Landau levels with both Rashba and Dresselhaus coupling

An electron in the continuum plane has H = ½π² + 0.2(σ_xπ_y − σ_yπ_x) + 0.8(σ_xπ_x − σ_yπ_y), with π = p + ½(−y, x) for a field B = 1, Pauli matrices σ and ħ = m = e = 1. With n the Landau index, the parity (−1)ⁿσ_z is conserved. Enclose E, the lowest Landau level of parity −1.

Bounds, including intermediate ones, are rounded outwards (lower ones down, upper ones up). Relative gaps and percentages come from the printed numbers.

The state (n, σ_z) has energy (n + ½). The Rashba term joins (n, ↑) to (n + 1, ↓), with the squared element 2·1·0.2²(n + 1) = 0.08(n + 1). The Dresselhaus term joins (n, ↓) to (n + 1, ↑), with 1.28(n + 1). The sector is a chain with energies aᵢ and bonds bᵢ from i to i + 1:
i | n, spin | aᵢ | bᵢ²
0 | 0, ↓ | 0.5 | 1.28
1 | 1, ↑ | 1.5 | 0.16
2 | 2, ↓ | 2.5 | 3.84
3 | 3, ↑ | 3.5 | 0.32
4 | 4, ↓ | 4.5 | 6.4
5 | 5, ↑ | 5.5 | 0.48
6 | 6, ↓ | 6.5 | 8.96
7 | 7, ↑ | 7.5 | 0.64

Completing the square on the lowering operator leaves 0.5 − 0.08 = 0.42 for ↑ and 0.5 − 1.28 = −0.78 for ↓, so H ≥ −0.78.

Cutting the chain gives upper bounds. For lower bounds, Cauchy–Schwarz trades each bond b of the tail for shifts −w and −b²/w of its two sites. If the tail then stays above ε, there are at most as many levels below ε as negative pivots dᵢ = aᵢ − ε − bᵢ²/dᵢ₊₁.

Keep 3 sites, with w alternating between 1.3 and 0.095 from b₂ on. Site 3 becomes 3.5 − 0.095 − 3.84/1.3 ≥ 0.451, and site 4 becomes 4.5 − 1.3 − 0.32/0.095 ≥ −0.169. Every two sites these rise by 0.031 and 0.32. At ε = −0.271:
  d₂ = 2.771 − 1.3 ≈ 1.471
  d₁ = 1.771 − 0.16/1.471 ≈ 1.66223
  d₀ = 0.771 − 1.28/1.66223 ≈ 0.00095
With no negative pivots, E ≥ −0.271. The plain cut at ε = −0.254 has
  d₂ = 2.754
  d₁ = 1.754 − 0.16/2.754 ≈ 1.6959
  d₀ = 0.754 − 1.28/1.6959 ≈ −0.00076
With one negative pivot, E ≤ −0.254.

Keep 6 sites, with w alternating between 0.088 and 1.3 from b₅ on. Site 6 becomes 6.5 − 1.3 − 0.48/0.088 ≥ −0.2545455, and site 7 becomes 7.5 − 0.088 − 8.96/1.3 ≥ 0.5196923. Every two sites these rise by 0.18 and 0.031. At ε = −0.2653653:
  d₅ = 5.7653653 − 0.088 ≈ 5.677365
  d₄ = 4.7653653 − 6.4/5.677365 ≈ 3.638082
  d₃ = 3.7653653 − 0.32/3.638082 ≈ 3.6774069
  d₂ = 2.7653653 − 3.84/3.6774069 ≈ 1.7211512
  d₁ = 1.7653653 − 0.16/1.7211512 ≈ 1.67240426
  d₀ = 0.7653653 − 1.28/1.67240426 ≈ 0.00000011
With no negative pivots, E ≥ −0.2653653. The plain cut at ε = −0.2653632 has
  d₅ = 5.7653632
  d₄ = 4.7653632 − 6.4/5.7653632 ≈ 3.6552857
  d₃ = 3.7653632 − 0.32/3.6552857 ≈ 3.6778187
  d₂ = 2.7653632 − 3.84/3.6778187 ≈ 1.7212661
  d₁ = 1.7653632 − 0.16/1.7212661 ≈ 1.67240837
  d₀ = 0.7653632 − 1.28/1.67240837 ≈ −0.00000011
With one negative pivot, E ≤ −0.2653632.

In exact arithmetic, with gaps relative to the cyclotron energy 1:
sites | first w | lower | upper | relative gap | seconds
1 | 1.3 | −0.9 | 0.6 | 1.5 | 0.03
2 | 0.11 | −0.271 | −0.236 | 0.035 | 0.04
3 | 1.3 | −0.271 | −0.254 | 0.017 | 0.03
4 | 0.095 | −0.26540 | −0.26496 | 4.4e-4 | 0.03
5 | 1.3 | −0.26539 | −0.26526 | 1.3e-4 | 0.03
6 | 0.088 | −0.2653653 | −0.2653632 | 2.1e-6 | 0.04
8 | 0.086 | −0.2653651719 | −0.2653651673 | 4.6e-9 | 0.04

The eigenstate's weights on sites 0 to 5 are about 0.6713, 0.3072, 0.0166, 0.0047, 1.1e-4 and 2.3e-5 (uncertified). They give ⟨σ_z⟩ ≈ −0.376. Second-order perturbation theory from site 0 gives 0.5 − 1.28/1 ≈ −0.780, which is below the best lower bound by 51% of 1.

The first three levels of each parity:
parity | level | lower | upper
+1 | 1 | 0.13972 | 0.13973
+1 | 2 | 0.62837 | 0.62838
+1 | 3 | 1.61011 | 1.61012
−1 | 1 | −0.26537 | −0.26536
−1 | 2 | 0.89571 | 0.89572
−1 | 3 | 2.22697 | 2.22698
The ground level has parity −1, and the first gap lies between 0.40508 and 0.40510.